¹⁴²Nd in the g7/2–d5/2–d3/2–h11/2–s1/2 shell model with a surface delta force

¹⁴²Nd is modelled as ten protons outside an inert ¹³²Sn core, in the finite basis of the orbits 0g7/2, 1d5/2, 1d3/2, 0h11/2 and 2s1/2 at ε = 0, 1, 2.4, 2.8 and 3 MeV. They interact only through the surface delta force −4πA δ(Ω₁₂), with all radial integrals set to 1 and A = 0.2 MeV. Bound the ground-state energy E, the lowest of 3,705,316 levels.

After allowing for any numerical error, bounds are rounded outwards (lower ones down, upper ones up). Gaps come from the printed numbers, and each set of other percentages is rounded to sum to 100%, counting any unlisted rest.

Some diagonal elements of the interaction V, in MeV:
g7/2–g7/2, J = 0, 2, 4, 6: −0.80, −0.19, −0.09, −0.05
g7/2–d5/2, J = 1…6: 0, −0.05, 0, −0.10, 0, −0.28
g7/2–d3/2, J = 2…5: −0.41, 0, −0.13, 0
d5/2–d5/2, J = 0, 2, 4: −0.60, −0.14, −0.06
d5/2–d3/2, J = 1…4: 0, −0.07, 0, −0.23
d3/2–d3/2, J = 0, 2: −0.40, −0.08
Between J = 0 pairs in g7/2, d5/2, d3/2, h11/2, s1/2, V ≈ [−0.80, −0.69, −0.57, −0.98, −0.40; −0.69, −0.60, −0.49, −0.85, −0.35; −0.57, −0.49, −0.40, −0.69, −0.28; −0.98, −0.85, −0.69, −1.20, −0.49; −0.40, −0.35, −0.28, −0.49, −0.20].

Average over all determinants of (g7/2)⁸ (d5/2)². Pair counts times means of the unrounded V are 28·(−0.114) for g7/2–g7/2, 16·(−0.100) for g7/2–d5/2 and 1·(−0.120) for d5/2–d5/2. With Σε = 2, this centroid gives E ≤ −2.91.

H is the sum over 45 pairs of V + (ε₁ + ε₂)/9, whose lowest eigenvalues are at least −2.840 (J = 0⁺), −1.286 (J = 2⁺), −0.660 (J = 4⁺) and −0.277 (J = 6⁺). So E ≥ 45·(−2.840) ≥ −127.80. By Yang's bound one pair state holds at most 10·24/(2·32) = 15/4 pairs, so filling the multiplets gives E ≥ (15/4)·(−2.840) + (75/4)·(−1.286) + (45/2)·(−0.660) ≥ −49.62.

Minimizing ⟨H⟩ over two-body density matrices that obey necessary conditions gives a lower bound. Coupled to good angular momentum, the matrix has 160 entries. D, Q and G require ⟨O†O⟩ ≥ 0 for O = aa, a†a† and a†a, and T1 and T2 require ⟨O†O + OO†⟩ ≥ 0 for a†a†a† and a†a†a, in blocks labelled by the rank and parity of O. Where a row's optimum clearly violates a block not yet imposed, one is named.
conditions | blocks, largest size | E ≥ | gap | violated eigenvalue | time
D | 17, 9 | −127.78 | 5018% | G(1⁺): −3.2 | 40 ms
DQ | 34, 9 | −127.78 | 5018% | G(1⁺): −3.2 | 90 ms
DG | 37, 14 | −6.00 | 27% | Q(0⁺): −0.34 | 0.2 s
DQG | 54, 14 | −5.89 | 22% | T2(5/2⁺): −0.058 | 0.2 s
+T1 | 81, 37 | −5.86 | 21% | T2(9/2⁺): −0.035 | 1 s
+T2 | 112, 118 | −5.54 | 7.8% | – | 16 s
From above, Hartree–Fock (0.2 s) gives −3.10 and seniority 0 (71 states, 90 ms) gives −5.35. So −5.54 ≤ E ≤ −5.35 MeV, with the lower bound from the +T2 row, whose own certificate isn't printed. Gaps to that upper bound are shares of 2.44 MeV, the trial state's gain below the centroid, and include that state's own error.

In the trial state, the DQG certificate's squares make up its gap of 0.54 MeV (D 49%, G 40%, Q 11%). Of its 20 G blocks, these matter most. Listed, from unrounded values, are the lowest eigenvalue at the DQ optimum, the MeV lost if the block is dropped, its squares' value in the trial state, and the main transitions in its leading square.
block | eigenvalue | loss | value | transitions
(1⁺) | −3.15 | 3.9 | 0.01 | 79% h11/2→h11/2, 12% d5/2→d5/2
(3⁺) | −3.15 | 1.5 | 0.03 | 26% d3/2→g7/2, 23% g7/2→g7/2, 13% h11/2→h11/2
(2⁻) | −2.58 | 0.21 | 0.05 | 94% h11/2→g7/2, 6% g7/2→h11/2
(2⁺) | −2.92 | 0.14 | 0.05 | 31% d3/2→g7/2, 14% s1/2→d3/2, 13% d3/2→d5/2
(5⁺) | −3.15 | 0.12 | 0.01 | 94% h11/2→h11/2
(4⁺) | −2.92 | 0.079 | 0.02 | 29% s1/2→g7/2, 28% d3/2→d5/2, 20% d5/2→g7/2
(4⁻) | −2.58 | 0.050 | 0.01 | 32% h11/2→g7/2, 29% h11/2→d3/2, 21% d3/2→h11/2
(3⁻) | −2.58 | 0.050 | 0.02 | 60% h11/2→d5/2, 28% h11/2→g7/2, 11% d5/2→h11/2

The orbits' occupations (uncertified), and the number of pairs in the fullest J = 0 state, with I the total spin:
optimum | g7/2 | d5/2 | d3/2 | h11/2 | s1/2 | pairs | ⟨I²⟩
DQ | 3.15 | 2.03 | 1.12 | 3.18 | 0.52 | 45.00 | −1485.8
DQG | 6.81 | 2.18 | 0.29 | 0.63 | 0.10 | 2.15 | 0.0
+T1 | 6.76 | 2.23 | 0.29 | 0.63 | 0.09 | 2.21 | 0.01
+T2 | 6.76 | 2.31 | 0.27 | 0.58 | 0.08 | 2.20 | 0.9
Hartree–Fock | 7.98 | 1.99 | 0.02 | 0 | 0.01 | 1.00 | 8.2
seniority 0 | 6.64 | 2.35 | 0.29 | 0.62 | 0.09 | 2.34 | 0

With ⟨H⟩ ≤ −5.35 added, the last rung proves that the lowest state has, on average, 5.95 to 7.42 nucleons in g7/2, 1.68 to 3.01 in d5/2, 0.05 to 0.65 in d3/2, 0.22 to 1.09 in h11/2 and 0.00 to 0.30 in s1/2. So g7/2 holds at least 0.58 fewer than the 8 of simple filling.